Casimir bounds for Cr₁₀ as a 10-site fragment of the kagome lattice

All 10 sites are Cr³⁺ (s = 3/2). H = Σ J Sᵢ·Sⱼ over 14 bonds (model values, cm⁻¹):
J = 10 on 1–3, 3–4, 8–9, 8–10
J = 8 on 2–3, 2–5, 4–6, 5–7, 6–9, 7–8
J = 6 on 1–2, 3–6, 6–8, 7–10
Bound E₀, the lowest of its 1,048,576 energies, by splitting H into solvable pieces.

Bounds are rounded outwards (lower ones down, upper ones up). Gaps, the slack and its shares come from the printed numbers.

If H is a sum of pieces, E₀ is at least the sum of their lowest eigenvalues. S(A) sums the spins on the sites A, so S(A)² = Σ s(s+1) + 2Σ Sᵢ·Sⱼ. Two such spins of sizes a and b, coupled to c (written a ⊗ b → c), have S(A)·S(B) = [c(c+1) − a(a+1) − b(b+1)]/2. Images are under (1 10)(2 7)(3 8)(4 9).

Minimizing each bond, E₀ ≥ −4×6×(3/2)×(3/2 + 1) − 4×10×(3/2)×(3/2 + 1) − 6×8×(3/2)×(3/2 + 1) = −420. That would need S₃·S(1,2,4,6) = −4×3.75 = −15, below its minimum −10.5.

A star is a site with some of its neighbours. A linear program shares the couplings among stars:
  6 S₆·S(3,4,8,9) ≥ −6×(3/2)×(6 + 1) = −63
  6 S₂·S(1,3,5) ≥ −6×(3/2)×(9/2 + 1) = −49.5; likewise S₇·S(5,8,10)
  2 S₃·S(1,2,4) ≥ −2×(3/2)×(9/2 + 1) = −16.5; likewise S₈·S(7,9,10)
  8 S₃·S(1,4) ≥ −8×(3/2)×(3 + 1) = −48; likewise S₈·S(9,10)
  2 S₅·S(2,7) ≥ −2×(3/2)×(3 + 1) = −12
  2 S₆·S(4,9) ≥ −2×(3/2)×(3 + 1) = −12
Pairs in several pieces get their full J: 8 + 2 = 10 on 1–3, 3–4; 6 + 2 = 8 on 2–3, 2–5, 4–6 (and pairs equivalent by symmetry). So E₀ ≥ −63 − 2×49.5 − 2×16.5 − 2×48 − 12 − 12 = −315. No weights do better: ⟨Sᵢ·Sⱼ⟩ = −3 on 1–2, 1–3, 2–5, 3–4, 4–6, 5–7, 6–9, 7–10, 8–9, 8–10; −2.25 on 2–3, 3–6, 6–8, 7–8 obeys all such inequalities at this energy. But it makes S(1,2,3)² = 11.25 + 2×(−2×3 − 2.25) = −5.25, below its minimum 0.75.

Adding triangles:
  2 S₃·S(1,2,4) ≥ −2×(3/2)×(9/2 + 1) = −16.5; likewise S₈·S(7,9,10)
  3 S(1,2,3)² ≥ 3×(1/2)×(3/2) = 2.25; likewise S(7,8,10)²
  2 S₃·S(1,4) ≥ −2×(3/2)×(3 + 1) = −12; likewise S₈·S(9,10)
  3 S(3,4,6)² ≥ 3×(1/2)×(3/2) = 2.25; likewise S(6,8,9)²
  8 S₅·S(2,7) ≥ −8×(3/2)×(3 + 1) = −48
  2 S₆·S(4,9) ≥ −2×(3/2)×(3 + 1) = −12
Pairs in several pieces get their full J: 6 + 2×2 = 10 on 1–3, 3–4; 6 + 2 = 8 on 2–3, 4–6 (and pairs equivalent by symmetry). Subtract the squares' s(s+1) terms, 36×3.75 = 135. So E₀ ≥ −2×16.5 + 2×2.25 − 2×12 + 2×2.25 − 48 − 12 − 135 = −243.

S(A)², S(B)² and S(A)·S(B) commute, so mixed pieces are solvable too, bonded or not:
  (43/10) S₃·S(1,2,4,6) + (21/20) S(1,2,4,6)² is least at 3/2 ⊗ 3 → 3/2: (43/10)×(−6) + (21/20)×12 = −66/5 [2 images]
  −(21/10) S(1,2)·S(4,6) + (17/40) S(1,2)² + (5/4) S(4,6)² is least at 3 ⊗ 2 → 5: −(21/10)×6 + (17/40)×12 + (5/4)×6 = 0 [2 images]
  (23/10) S₃·S(1,2,4) + (19/40) S(1,2,4)² is least at 3/2 ⊗ 7/2 → 2: (23/10)×(−27/4) + (19/40)×(63/4) = −1287/160 [2 images]
  (7/5) S₂·S(1,3) + (17/10) S(1,3)² is least at 3/2 ⊗ 1 → 1/2: (7/5)×(−5/2) + (17/10)×2 = −1/10 [2 images]
  −(19/20) S₄·S(1,2) + (7/20) S(1,2)² is least at 3/2 ⊗ 2 → 7/2: −(19/20)×3 + (7/20)×6 = −3/4 [2 images]
  (17/5) S₄·S(3,6) + (17/20) S(3,6)² is least at 3/2 ⊗ 3 → 3/2: (17/5)×(−6) + (17/20)×12 = −51/5 [2 images]
  8 S₅·S(2,7) ≥ −8×(3/2)×(3 + 1) = −48
Pairs in several pieces get their full J: 21/10 + 7/5 + 19/20 + 17/20 + 7/10 = 6 on 1–2; 43/10 + 17/5 + 23/10 = 10 on 1–3, 3–4; 21/10 + 19/20 − 19/20 − 21/10 = 0 on 1–4, 2–4; 21/10 − 21/10 = 0 on 1–6, 2–6; 43/10 + 23/10 + 7/5 = 8 on 2–3; 43/10 + 17/10 = 6 on 3–6; 17/5 + 5/2 + 21/10 = 8 on 4–6 (and pairs equivalent by symmetry). Subtract the squares' s(s+1) terms, (591/20)×(15/4) = 1773/16. So E₀ ≥ −2×66/5 − 2×1287/160 − 2×1/10 − 2×3/4 − 2×51/5 − 48 − 1773/16 = −1117/5.

Any state's mean energy bounds E₀ from above. A collinear state with 3, 5, 6, 8 down frustrates 1–2, 3–6, 6–8, 7–10 and gives −4×22.5 − 6×18 + 4×13.5 = −144. In a coupled state Sᵢ acts as gᵢS(A) (projection theorem), with g = 1 at first. Joining A to B adds the energy K times the product S(A)·S(B), where K = Σ J gᵢgⱼ over the bonds between them:
  Align S(1,4) to 3: g = 1/2.
  Align S(2,7) to 3: g = 1/2.
  S(2,7) with S₅, 3 ⊗ 3/2 → 3/2: product (3.75 − 12 − 3.75)/2 = −6, K = 2×8×(1/2) = 8, energy −48; g scales by (12 − 6)/3.75 = 8/5 and −3/5.
  S(1,4) with S₃, 3 ⊗ 3/2 → 3/2: product (3.75 − 12 − 3.75)/2 = −6, K = 2×10×(1/2) = 10, energy −60; g scales by (12 − 6)/3.75 = 8/5 and −3/5.
  S(2,5,7) with S₁₀, 3/2 ⊗ 3/2 → 2: product (6 − 3.75 − 3.75)/2 = −0.75, K = 6×(4/5) = 4.8, energy −3.6; g scales by 1/2 and 1/2.
  S(2,5,7,10) with S₉, 2 ⊗ 3/2 → 7/2: product (15.75 − 6 − 3.75)/2 = 3, K = 0, energy 0; g scales by (6 + 3)/15.75 = 4/7 and 3/7.
  S(2,5,7,9,10) with S₈, 7/2 ⊗ 3/2 → 2: product (6 − 15.75 − 3.75)/2 = −6.75, K = 8×(8/35) + 10×(3/7) + 10×(2/7) = 314/35, energy −4239/70; g scales by (15.75 − 6.75)/6 = 3/2 and −1/2.
  S(1,3,4) with S(2,5,7,8,9,10), 3/2 ⊗ 2 → 7/2: product (15.75 − 3.75 − 6)/2 = 3, K = 6×(12/35)×(4/5) + 8×(−3/5)×(12/35) = 0, energy 0; g scales by (3.75 + 3)/15.75 = 3/7 and 4/7.
  S(1…5,7,8,9,10) with S₆, 7/2 ⊗ 3/2 → 2: product (6 − 15.75 − 3.75)/2 = −6.75, K = 6×(−9/35) + 8×(12/35) + 6×(−2/7) + 8×(18/49) = 594/245, energy −8019/490.
So E₀ ≤ −48 − 60 − 3.6 − 4239/70 − 8019/490 < −188.52, with S = 2.

method | certified E₀ | relative gap to −203.99
14 bonds | ≥ −420.00 | 106%
+ 46 stars | ≥ −315.00 | 54%
+ 4 triangles | ≥ −243.00 | 19%
13 pieces as above | ≥ −223.40 | 9.5%
best mixed pieces found (1 s) | ≥ −221.64 | 8.7%
SDP, ⟨O†O⟩ ≥ 0 for O linear in the spins (25 moments, <0.1 s) | ≥ −252.26 | 24%
SDP, O quadratic (560 moments, 0.4 s) | ≥ −209.35 | 2.6%
collinear | ≤ −144.00 | 29%
coupled | ≤ −188.52 | 7.6%
matrix-product state (80 multiplets kept, S = 1, 2 s) | ≤ −203.99 | 0

Uncertified ⟨Sᵢ·Sⱼ⟩, averaged over images, in the matrix-product state (coupled state in brackets): −0.94 (0.11) on 1–2, −2.63 (−2.46) on 1–3, −0.93 (−1.08) on 2–3, −2.90 (−3.00) on 2–5, −2.37 (−2.95) on 3–4, 0.98 (1.83) on 3–6, −2.70 (−2.40) on 4–6. The last split's slack, −203.99 + 223.4 = 19.41, divides among its pieces by how far their means in that state (from unrounded correlations) exceed their minima:
piece | mean | minimum | share with images
−2.1 S(1,2)·S(4,6) + 0.425 S(1,2)² + 1.25 S(4,6)² | 2.97 | 0 | 31%
4.3 S₃·S(1,2,4,6) + 1.05 S(1,2,4,6)² | −11.12 | −13.2 | 21%
1.4 S₂·S(1,3) + 1.7 S(1,3)² | 1.2 | −0.1 | 13%
3.4 S₄·S(3,6) + 0.85 S(3,6)² | −9.2 | −10.2 | 10%
2.3 S₃·S(1,2,4) + 0.475 S(1,2,4)² | −7.23 | −1287/160 | 8%
−0.95 S₄·S(1,2) + 0.35 S(1,2)² | 0.02 | −0.75 | 8%
8 S₅·S(2,7) | −46.5 | −48 | 8%
Rounding makes the shares total 99%.